Weighted cluster bounds for the extended Hubbard model of poly(2,5-pyrazinylene amine)

An infinite chain of C4H3N3 units is modelled by one π orbital on each of the sites A, C, D, F (carbon); B, E (imine nitrogen); G (NH). Each cell's bonds, with the far end's cell offset in brackets, are of four types:
  α: A–B, D–E, with t = 2.4
  β: A–F, C–D, with t = 2.4
  γ: B–C, E–F, with t = 2.4
  δ: D–G, G–A(1), with t = 2.1
Coordination numbers are 3 for A and D, and 2 for B, C, E, F and G.

  H = Σ_bonds [−t T_ij + V q_i q_j] + Σ_sites [(U/2) q_i² + ε q_i],

with T_ij = Σ_σ (c†_iσ c_jσ + h.c.) and q_i = n_i − Z_i. Here V = 4 and U = 10; ε = 0, Z = 1 on A, C, D and F; ε = −1.2, Z = 1 on B and E; ε = −1, Z = 2 on G. Energies are in eV. There are n = 9/7 electrons per site, or 9 per cell (the neutral chain has 8 per cell, so it is doped), and e is the ground-state energy per site. How well do clusters of 2 to 7 sites bound e from below?

Bounds are rounded outwards (lower ones down, upper ones up), and levels are rounded down unless marked “about”. Unless stated otherwise, gaps and percentages come from the printed numbers.

Single bonds. Sharing each site's terms equally among its bonds writes H − μ Σ q_i, with μ = 8.5, as a sum of two-site operators h.
  α, 2 per cell (1 = A, 2 = B): h = −2.4 T_12 + 4 q_1 q_2 + (5/3) q_1² + 2.5 q_2² − (17/6) q_1 − 4.85 q_2. With N = 0 to 4 electrons the lowest levels are 15.85, 5.925 − 0.075√1385 ≥ 3.1338, −5.1115, −4.2302 and 29/60.
  β, 2 per cell (1 = A, 2 = F): h = −2.4 T_12 + 4 q_1 q_2 + (5/3) q_1² + 2.5 q_2² − (17/6) q_1 − 4.25 q_2. The levels are 15.25, 5.625 − 0.075√1249 ≥ 2.9744, −4.9155, −3.8760 and 13/12.
  γ, 2 per cell (1 = B, 2 = C): h = −2.4 T_12 + 4 q_1 q_2 + 2.5(q_1² + q_2²) − 4.85 q_1 − 4.25 q_2. The levels are 18.1, 7.05 − 0.3√65 ≥ 4.6313, −4.3563, −2.05 − 0.3√65 ≥ −4.4687 and −0.1.
  δ, 2 per cell (1 = D, 2 = G): h = −2.1 T_12 + 4 q_1 q_2 + (5/3) q_1² + 2.5 q_2² − (17/6) q_1 − 4.75 q_2. The levels are 32, 17.625 − 0.075√1409 ≥ 14.8097, 2.2461, −1.3025 and −7/6.
A cell has ⟨Σ q_i⟩ = 1, so e ≥ [2 × (−5.1115) + 2 × (−4.9155) + 2 × (−4.4687) + 2 × (−1.3025) + 8.5]/7 ≥ −3.2995.

Upper bounds come from trial states. Uncorrelated sites, filled at random so as to minimize just the on-site terms, have energy 19/35. A Hartree–Fock state (local spins up to 0.21, a net spin of 0.05 per site) gives e ≤ −1.1082. Matrix-product states of bond dimension 16, 40 and 100 give e ≤ −1.3082, −1.3189 and −1.3190. A gap is the distance from a lower bound to −1.3190, relative to the energy 19/35 + 1.3190 ≈ 1.8619 gained over the uncorrelated sites.

Anderson's clusters. Averaging a ground state over the lattice's symmetries keeps its energy and gives equivalent terms equal means. The equivalent sites are A ~ D, B ~ E and C ~ F. So if a cluster operator h has the same total coefficient, for each type of term, as one cell of H − μ Σ q_i, then 7e − μ = ⟨h⟩, which is at least the lowest level λ of h over all sectors of particle number and Sᶻ. Each bound has its own best μ, and a cluster's means refer to a mixture of the lowest states of h with the right density. Several clusters (I, II, …) may share h, and then their λ add. In equal sharing, each of them counts once for every symmetric copy that it has per cell. The table gives the lower bound on e when each total is shared equally, and when the shares are optimized. Sites are named by position, so B1 is site B of cell 1.
row | sites | shape | bonds | largest sector | equal weights | optimized | gap | seconds
(a) | A0 B0 F0; A0 B0 C0; C0 D0 G0 | path; path; path | 1α 1β; 1α 1γ; 1β 1δ | 9 | −2.6965 | −2.2168 | 48% | 0.2
(b) | A0 B0 C0; C0 D0 G0; A0 E0 F0 | path; path; path | 1α 1γ; 1β 1δ; 1β 1γ | 9 | −2.6965 | −2.2056 | 48% | 0.2
(c) | C0 D0 E0 G0; A0 B0 C0 D0; C0 D0 G0 A1 | star; path; path | 1α 1β 1δ; 1α 1β 1γ; 1β 2δ | 36 | −2.4283 | −1.7616 | 24% | 0.4
(d) | B0 C0 D0 E0 G0; D0 E0 F0 G0 A1 | tree; path | 1α 1β 1γ 1δ; 1α 1γ 2δ | 100 | −2.2002 | −1.7041 | 21% | 0.7
(e) | B0 C0 D0 E0 F0 G0; B0 C0 D0 E0 G0 A1 | tree; tree | 1α 1β 2γ 1δ; 1α 1β 1γ 2δ | 400 | −1.9658 | −1.5943 | 15% | 2
(f) | B0 C0 D0 E0 F0 G0 A1 | tree | 1α 1β 2γ 2δ | 1225 | −2.0673 | −1.5747 | 14% | 1
With equal weights (f) loses to some smaller cluster. Optimized, (c) with 4 sites beats every equal-weight row.

Number the sites as listed, from 1. Row (f) has bonds α 34, β 23, γ 12 45, δ 36 67. In its certificate, at μ = 3.94, h is the sum over rows of the coefficient times the average of the operators.
operators | equal share | mean at equal shares (uncertified) | optimized coefficient, rounded
T_ij on γ bonds, total −4.8:
  T_12 | 1/2 | 1.10 | −2.67
  T_45 | 1/2 | 1.14 | −2.13
T_ij on δ bonds, total −4.2:
  T_36 | 1/2 | 0.23 | −2.84
  T_67 | 1/2 | 0.55 | −1.36
q_i² on A and D, total 10:
  q_3² | 1/2 | 0.56 | 10.07
  q_7² | 1/2 | 0.09 | −0.07
q_i² on B and E, total 10:
  q_1² | 1/2 | 0.44 | 1.85
  q_4² | 1/2 | 0.53 | 8.15
q_i² on C and F, total 10:
  q_2² | 1/2 | 0.54 | 8.41
  q_5² | 1/2 | 0.30 | 1.59
q_i q_j on γ bonds, total 8:
  q_1 q_2 | 1/2 | −0.21 | 4.06
  q_4 q_5 | 1/2 | −0.16 | 3.94
q_i q_j on δ bonds, total 8:
  q_3 q_6 | 1/2 | −0.03 | 6.71
  q_6 q_7 | 1/2 | −0.09 | 1.29
q_i on B and E, total −10.28:
  q_1 | 1/2 | 0.42 | −2.06
  q_4 | 1/2 | 0.19 | −8.22
q_i on A and D, total −7.88:
  q_3 | 1/2 | 0.06 | −7.68
  q_7 | 1/2 | 0.09 | −0.2
q_i on C and F, total −7.88:
  q_2 | 1/2 | 0.08 | −6.15
  q_5 | 1/2 | 0.25 | −1.73
The terms that leave no choice add −4.8 T_34 − 4.8 T_23 + 5 q_6² + 8 q_3 q_4 + 8 q_2 q_3 − 4.94 q_6.
With 0, 1, 2, … electrons the lowest levels are about 125.92, 76.28, 42.97, 24.83, 8.22, −3.44, −12.00, −14.22, −14.964, −14.962, −14.964, −13.15, −8.49, 4.57, 27.96. The proved minimum gives e ≥ [−14.9644 + 3.94]/7 ≥ −1.5750. A separate certificate, not shown, has less rounded coefficients, and its own minimum over all particle numbers gives −1.5747. Equal weights let ⟨q_3²⟩ exceed ⟨q_7²⟩ by 0.47, and the optimum brings both to about 0.40.

Reweighting (f) gains 0.4926, or 66% of its gap at equal weights. By the unrounded bounds of separate runs, reweighting only q_i² gives 40% of that gain, only q_i gives 6%, only q_i q_j gives 5% and only T_ij gives 5%. Reweighting all but q_i² gives 9%, all but q_i gives 56%, all but q_i q_j gives 99% and all but T_ij gives 98%.

The gap 0.2557 of (f) splits among the terms of H by the difference of their uncertified means:
term | coefficient per site | mean in the bound | in the best trial state | part of the gap
T_ij on α bonds | −24/35 | 1.147 | 0.936 | 0.145
T_ij on β bonds | −24/35 | 1.206 | 1.403 | −0.135
T_ij on γ bonds | −24/35 | 1.257 | 0.853 | 0.277
T_ij on δ bonds | −0.6 | 0.392 | 0.366 | 0.016
q_i² on A and D | 10/7 | 0.404 | 0.385 | −0.027
q_i² on B and E | 10/7 | 0.437 | 0.429 | −0.011
q_i² on C and F | 10/7 | 0.392 | 0.375 | −0.024
q_i² on G | 5/7 | 0.084 | 0.073 | −0.008
q_i q_j on α bonds | 8/7 | −0.150 | −0.128 | 0.025
q_i q_j on β bonds | 8/7 | −0.177 | −0.218 | −0.047
q_i q_j on γ bonds | 8/7 | −0.158 | −0.103 | 0.063
q_i q_j on δ bonds | 8/7 | −0.044 | −0.032 | 0.014
q_i on B and E | −12/35 | 0.270 | 0.357 | −0.030
q_i on G | −1/7 | −0.083 | −0.072 | −0.002

Result: −1.5747 ≤ e ≤ −1.3190 eV, a gap of 14%. The lower bound comes from the separate certificate for row (f). The best mean-field energy found, −1.1082, is too high by 0.2108 to 0.4665.